Two protons and four neutrons in the 0f7/2 shell with a delta force: bounds on the lowest I = 1, T = 1 level

Two protons and four neutrons occupy one j = 7/2 orbit, a finite basis of 16 states, as in the simplest model of ⁴⁶Ti on a ⁴⁰Ca core. In MeV,
H = −2 n₀ − 1.57 n₁ − 0.48 n₂ − 0.74 n₃ − 0.23 n₄ − 0.7 n₅ − 0.12 n₆ − 1.22 n₇,
where n_J counts the pairs of angular momentum J = 0, …, 7 (isospin 1 for even J, 0 for odd). The pair energies are those of an attractive contact force whose spin-triplet strength is 1.5 times its singlet strength, scaled and rounded. Bound E, the lowest of the four levels with total spin I = 1 and isospin T = 1.

Bounds are rounded outwards (lower ones down, upper ones up), and the certificate's collected terms down. Gaps and percentages come from the printed numbers.

⟨H⟩ depends only on the mean n_J ≥ 0, so minimizing it under any conditions that every state obeys bounds E from below. There are 6·5/2 = 15 pairs, so E ≥ 15·(−2) = −30. Written as a sum over pairs, T² fixes Y = n₀ + n₂ + n₄ + n₆ at T(T + 1)/2 + 3·6·4/8 = 10. Likewise I² fixes X = 2 n₁ + 6 n₂ + 12 n₃ + 20 n₄ + 30 n₅ + 42 n₆ + 56 n₇ at I(I + 1) + 6·4·j(j + 1) = 2 + 378 = 380. These sum rules give −21.63, at n₀ = 160/21, n₆ = 50/21 and n₇ = 5.

The square of the rank-k multipole operator (k = 2, …, 7) can't be negative. Recoupled into pairs, it is G_k = 6 + 2 Σ R_k(J) n_J ≥ 0, with R_k(J) = −8(−1)^J{7/2 7/2 J; 7/2 7/2 k} (a 6j symbol). The isovector one (k ≥ 1) is G′_k = 18 + 2 (Σ_(J even) − 3 Σ_(J odd)) R_k(J) n_J ≥ 0. The SO(5) quasi-spin Casimir gives n₀ = [(6 − v)(16 − v)/4 + t(t + 1) − 2]/8 at seniority v and reduced isospin t. State counting allows (v, t) = (4, 1) and (6, 1), with n₀ = 3/4 and 0, so n₀ ≤ 3/4.

Of these 14 inequalities the minimum violates six. Each step imposes the violated one that raises the bound most. Only the closest runners-up are named, and bounds come from the unrounded minima.
1. Imposing n₀ ≤ 3/4 gives E ≥ −11.60, at n₀ = 3/4, n₂ = 577/72, n₆ = 89/72 and n₇ = 5. In its place, G₇ (which was −9.2) would give −16.99, G₅ (which was −9.7) would give −17.31 and G₃ (which was −9.6) would give −18.16.
2. G′₁ = 18 − (126 n₀ − 354 n₁ + 102 n₂ − 234 n₃ + 46 n₄ − 18 n₅ − 42 n₆ + 294 n₇)/63 is −19.0 there. Imposing G′₁ ≥ 0 gives E ≥ −11.34, at n₀ = 3/4, n₁ ≈ 1.384, n₂ = 95/16, n₆ = 53/16 and n₇ ≈ 3.616. In its place, G₇ (which was −3.0) would give −11.41.
Now all 14 hold. For a certificate, subtract the conditions with rounded multipliers, collect terms, and give all 15 pairs the lowest coefficient:
H ≥ H − 1.46 (3/4 − n₀) − 0.01385 G′₁ − 1.154 (Y − 10) − 0.00912 (X − 380)
≥ 13.6613 − 1.6663 n₀ − 1.6661 n₁ − 1.6663 n₂ − 0.9009 n₃ − 1.5563 n₄ − 0.9776 n₅ − 1.6663 n₆ − 1.6661 n₇
≥ 13.6613 − 15·1.6663 ≥ −11.34.
Leaving out one group at a time, the linear program falls to −13.78 without seniority and to −11.41 without the G′_k, and can spare the even-rank G_k or the odd-rank G_k.

Trial states in this sector bound E from above. One of greatest G₂, with n_J ≈ 0.67, 0.61, 3.61, 1.14, 2.37, 1.03, 3.35, 2.23, gives E ≤ −9.25. The best I = 1, T = 1 vector in 160 determinants (50 ms), with n_J ≈ 0.71, 0.58, 3.58, 1.09, 2.43, 1.11, 3.28, 2.23, gives E ≤ −9.29. The best vector's excess of 2.05 MeV over −11.34 comes from the certificate's terms (multiplier times value in the unrounded state), led by 0.7654·1.09 for n₃ (41%), 0.6887·1.11 for n₅ (37%), 0.11·2.43 for n₄ (13%), 0.01385·8.40 for G′₁ (6%) and 1.46·0.0402 for (3/4 − n₀) (3%).

For O of the form a†a†a† (T1) or a†a†a (T2), the three-body terms of O†O + OO† ≥ 0 cancel, which leaves 37 matrix conditions on the n_J, of size ≤ 8. Step 2 violates 17, above all T2 at rank 1/2 and isospin 1/2. That one implies −97 n₀ − 85 n₁ + 6 n₂ + 134 n₃ + 129 n₄ − 3 n₅ − 68 n₆ + 52 n₇ ≥ 0, where step 2 has −192, and this cut alone gives −11.20. With all 37, a minimum (uncertified) has n_J ≈ 0.75, 1.38, 4.18, 0.48, 1.75, 0.14, 3.33, 2.99.
conditions | E ≥ | gap | time
sum rules | −21.63 | 857% | <1 ms
linear program | −11.34 | 142% | <1 ms
+ T1 | −11.00 | 119% | 10 ms
+ T2 | −10.59 | 90% | 40 ms
Gaps to the upper bound are shares of the 1.44 MeV of binding below −7.85, the mean energy of all T = 1 states. So −10.59 ≤ E ≤ −9.29 MeV, with the lower bound from the T2 row, whose own certificate isn't printed.

For 6 nucleons and I = 1, each isospin has its own value of Y, and so its own two lower bounds and upper bound:
T | levels | linear program | + T1, T2 | E ≤
0 | 7 | −13.84 | −12.96 | −11.66
1 | 4 | −11.34 | −10.59 | −9.29
2 | 3 | −9.22 | −8.94 | −7.46
This proves that T = 0 lies lowest, by at least 1.07 MeV.